The monomer–dimer gas on a three-dimensional net with coordination 3, 4 and 5

The infinite net has sites A, B and C in each cell (r₁,r₂,r₃). The bonds are A–B, A–B(0,−1,0), A–B(0,0,−1), B–C, B–C(−1,0,0), C–C(0,1,0) and their translates, where a bare letter means cell 0. Dimers cover bonds, no two sharing a site, with activity z = 1/4. Bound the pressure p = lim (ln Z)/N per site.

Bounds are rounded outwards (lower ones down, upper ones up). Gaps and percentages come from the printed numbers.

By Heilmann–Lieb the matching polynomial's roots are real, with squares x ≤ 4(5 − 1) = 16. So p is the mean of g(x) = ½ ln(1 + (1/4)x), whose derivatives alternate in sign. By Godsil, ⟨xᵏ⟩ counts closed walks of length 2k on the tree of self-avoiding paths.

From A, the paths of 1, 2, … steps number 3, 12, 30, 108, 302, and the closed walks of 2, 4, … steps 3, 3² + 3×4 = 21, 3³ + 2×3×12 + 3×4² + 30 = 177, then 1635 and 15977.
From B, the paths of 1, 2, … steps number 5, 12, 44, 122, 392, and the closed walks of 2, 4, … steps 5, 5² + 3×2 + 2×3 = 37, 5³ + 2×5×12 + 3×2² + 2×3² + 44 = 319, then 2989 and 29507.
From C, the paths of 1, 2, … steps number 4, 14, 40, 126, 368, and the closed walks of 2, 4, … steps 4, 4² + 2×4 + 2×3 = 30, 4³ + 2×4×14 + 2×4² + 2×3² + 40 = 266, then 2552 and 25658.
With two rings of 5 bonds per cell, the mean first departs from that on the tree of all non-reversing paths at k = 5: 71162/3 − 10×2/3 = 23714.

For k = 0, 1, …, the moments mₖ = ⟨xᵏ⟩ begin 1, 4, 88/3, 254, 2392, 23714, 730234/3, 7685606/3. The means of (16 − x)xᵏ begin 12, 104/3, 646/3, 1672, 14558, 408038/3.

A Gauss, Radau or Lobatto rule replaces the spectrum by a few weighted nodes with the same moments up to order K, fixing none, one or both ends of x's range as nodes. The others are the roots of a polynomial that is orthogonal under the weight which vanishes at those ends. The rule integrates a Hermite interpolant of g, whose remainder has one sign, so rules with a node at 0 give lower bounds and the others upper bounds.
K = 1: Lobatto gives (3/4) g(0) + (1/4) g(16), so p ≥ 0.201.
   Gauss gives g(4), so p ≤ 0.347.
K = 2: Radau gives (5/11) g(0) + (6/11) g(22/3), so p ≥ 0.284.
   Radau gives (54/59) g(26/9) + (5/59) g(16) ≈ 0.249 + 0.068, so p ≤ 0.317.
K = 3: Lobatto gives 0.4012 g(0) + 0.57016 g(323/52) + (175/6108) g(16) ≈ 0 + 0.26718 + 0.02306, so p ≥ 0.2902.
   Gauss, from the roots of 12x² − 123x + 140, gives 0.6472 g(1.304) + 0.3528 g(8.946) ≈ 0.0913 + 0.2072, so p ≤ 0.2985.
K = 4: Radau, from the roots of 350x² − 4764x + 12711, gives 0.3085 g(0) + 0.4574 g(3.643) + 0.23412 g(9.9681) ≈ 0 + 0.14808 + 0.14638, so p ≥ 0.2944.
   Radau, from the roots of 3110x² − 28348x + 26087, gives 0.591197 g(1.0386) + 0.398166 g(8.0765) + 0.0106371 g(16) ≈ 0.0682 + 0.2200 + 0.0086, so p ≤ 0.2968.
K = 5: Lobatto, from the roots of 26087x² − 325440x + 763287, gives 0.2862 g(0) + 0.43375 g(3.1314) + 0.27636 g(9.3438) + 0.003720 g(16) ≈ 0 + 0.12540 + 0.16647 + 0.00299, so p ≥ 0.29486.
   Gauss, from the roots of 11765x³ − 194340x² + 777837x − 399018, gives 0.4691 g(0.5995) + 0.362803 g(5.35512) + 0.168113 g(10.5638) ≈ 0.032756 + 0.154124 + 0.108622, so p ≤ 0.29551.
K = 6: Radau, from the roots of 199509x³ − 3937774x² + 21931521x − 30088887, gives 0.2391 g(0) + 0.3515098 g(2.045066) + 0.284737 g(6.72284) + 0.124610 g(10.9694) ≈ 0 + 0.0725776 + 0.1403870 + 0.0822248, so p ≥ 0.29518.
   Radau, from the roots of 5242387x³ − 80890010x² + 294584263x − 129934169, gives 0.44013 g(0.51019) + 0.35685 g(4.8011) + 0.201671 g(10.1187) + 0.0013454 g(16) ≈ 0.026418 + 0.140703 + 0.127174 + 0.001083, so p ≤ 0.29538.

Gaps are relative to the last row's midpoint, p ≈ 0.295, and some odd K are skipped.
K | p ≥ | p ≤ | gap/p
6 | 0.29518 | 0.29538 | 0.068%
7 | 0.295222 | 0.295278 | 0.019%
8 | 0.295250 | 0.295268 | 0.0061%
10 | 0.2952558 | 0.2952575 | 0.00058%
12 | 0.29525637 | 0.29525653 | 5.4×10⁻⁵%
These rules and 15 exact moments took 3 s. The Mayer series begins 1/2 − 11/24 + 127/192 − 299/256 ≈ −0.4648, with growing terms from the second on. Over a range of z, K = 8 gives:
z | p ≥ | p ≤
1/16 | 0.103611 | 0.103612
1/8 | 0.180644 | 0.180646
1/4 | 0.295250 | 0.295268
1/2 | 0.45044 | 0.45071
1 | 0.6437 | 0.6457
5/2 | 0.945 | 0.959

The covered share of the sites is ρ = ⟨zx/(1 + zx)⟩. Its derivatives in x alternate too, and the rules without the top node are Padé approximants. These are the first few.
ρ ≤ 4z/(1 + 4z) = 0.5000
ρ ≥ 12z/(3 + 22z) ≥ 0.3529
ρ ≤ (48z + 140z²)/(12 + 123z + 140z²) ≤ 0.4030
ρ ≥ (4200z + 26368z²)/(1050 + 14292z + 38133z²) ≥ 0.3850
ρ ≤ (141180z + 1296760z² + 1197054z³)/(35295 + 583020z + 2333511z² + 1197054z³) ≤ 0.3908
K = 12 gives 0.3892307 ≤ ρ ≤ 0.3892328. The Bethe approximation, which ignores rings, gives p ≈ 0.2952646, and that lies 0.0027% of p above the upper bound.